Quenched free energy of a disordered mixture of dimers and trimers on a chain

Rods of two and three sites cover part of an infinite chain without overlapping. A step adds a site, with weight u if a dimer starts there, v if a trimer does, or w if it is empty. Steps are independently of type A with w = 2 or B with w = 6, equally likely, and u = 1 and v = 2 throughout. Bound γ = lim ⟨ln Z⟩/N = −βf per step.

Bounds are rounded outwards (lower ones down, upper ones up), as are the least and greatest ratios below. Gaps come from the printed numbers.

The state is how many further sites are already covered, 0, 1 or 2. From the old state (row) to the new (column), the transfer matrices are A = [2 1 2; 1 0 0; 0 1 0] and B = [6 1 2; 1 0 0; 0 1 0].

By Jensen, averaging Z itself bounds γ from above: (1/2)A + (1/2)B = [4 1 2; 1 0 0; 0 1 0] has the characteristic polynomial λ³ − 4λ² − λ − 2 and top eigenvalue 4.3369, so γ ≤ 1.4672. Multiplying each type's matrix by some c > 0 only adds ⟨ln c⟩ to γ, but can improve this annealed bound (Morita). Annealing shifts the types' frequencies to 0.291 and 0.709, and c = (5, 2) counters that. It gives [22 7 14; 7 0 0; 0 7 0]/2, with eigenvalue 12.5247, and subtracting (1/2) ln 5 + (1/2) ln 2 leaves γ ≤ 1.3765. Such weights on runs of 2, 3 and 4 steps give 1.3754359, 1.3754310 and 1.3754289. From below, ln Z is convex in the entries' logarithms, so each entry may be replaced by its geometric mean: [3.4641 1 2; 1 0 0; 0 1 0] has eigenvalue 3.8577, and γ ≥ 1.3500.

End the product of matrices with the column e = (3, 1, 1), which doesn't change γ. A step M after the k steps W multiplies Z by a weighted mean of the ratios of WMe's components to We's, whatever came earlier. So the mean logarithms of the least and greatest ratio bound γ.
k = 0: Ae = (9, 3, 1): 1 to 3; Be = (21, 3, 1): 1 to 7. So ln 1 ≤ γ ≤ (1/2) ln 3 + (1/2) ln 7, or 0.000 ≤ γ ≤ 1.523.
k = 1: AAe = (23, 9, 3): 23/9 to 3; ABe = (47, 21, 3): 3 to 7; BAe = (59, 9, 3): 59/21 to 3; BBe = (131, 21, 3): 3 to 7. So (1/4) ln(23/9) + (1/2) ln 3 + (1/4) ln(59/21) ≤ γ ≤ (1/2) ln 3 + (1/2) ln 7, or 1.042 ≤ γ ≤ 1.523.
k = 2: AAAe = (61, 23, 9): 23/9 to 3; AABe = (121, 47, 21): 47/9 to 7; ABAe = (133, 59, 9): 59/21 to 3; ABBe = (289, 131, 21): 289/47 to 7; BAAe = (153, 23, 9): 23/9 to 3; BABe = (309, 47, 21): 47/9 to 7; BBAe = (369, 59, 9): 59/21 to 3; BBBe = (813, 131, 21): 813/131 to 7. So 1.361 ≤ γ ≤ 1.523.
k = 3: AAAAe = (163, 61, 23): 23/9 to 163/61; AAABe = (331, 121, 47): 47/9 to 331/61; AABAe = (343, 133, 59): 59/21 to 343/121; AABBe = (751, 289, 131): 289/47 to 131/21; ABAAe = (347, 153, 23): 23/9 to 347/133; ABABe = (707, 309, 47): 47/9 to 101/19; ABBAe = (815, 369, 59): 59/21 to 815/289; ABBBe = (1799, 813, 131): 813/131 to 131/21; BAAAe = (407, 61, 23): 23/9 to 407/153; BAABe = (815, 121, 47): 47/9 to 815/153; BABAe = (875, 133, 59): 59/21 to 875/309; BABBe = (1907, 289, 131): 289/47 to 131/21; BBAAe = (959, 153, 23): 23/9 to 959/369; BBABe = (1943, 309, 47): 47/9 to 5.266; BBBAe = (2291, 369, 59): 59/21 to 2.818; BBBBe = (5051, 813, 131): 813/131 to 131/21. The unrounded ratios give 1.361 ≤ γ ≤ 1.379.

Gaps are relative to the plain annealed bound's excess over the last row's midpoint, 0.0918.
k | sequences | γ ≥ | γ ≤ | gap | time
3 | 16 | 1.361 | 1.379 | 20% | <0.01 s
4 | 32 | 1.3702 | 1.3768 | 7.2% | <0.01 s
5 | 64 | 1.3753 | 1.3768 | 1.6% | <0.01 s
6 | 128 | 1.37533 | 1.37554 | 0.23% | <0.01 s
7 | 256 | 1.375358 | 1.375438 | 0.087% | <0.01 s
8 | 512 | 1.375426 | 1.375438 | 0.013% | <0.01 s
10 | 2,048 | 1.37542818 | 1.37542894 | 0.00083% | 0.02 s

The periodic chain AB = [13 4 4; 6 1 2; 1 0 0] grows at 1.3546 per step, below γ. Long pure stretches, with eigenvalues 2.6590 and 6.2128, give 1.4023, above γ.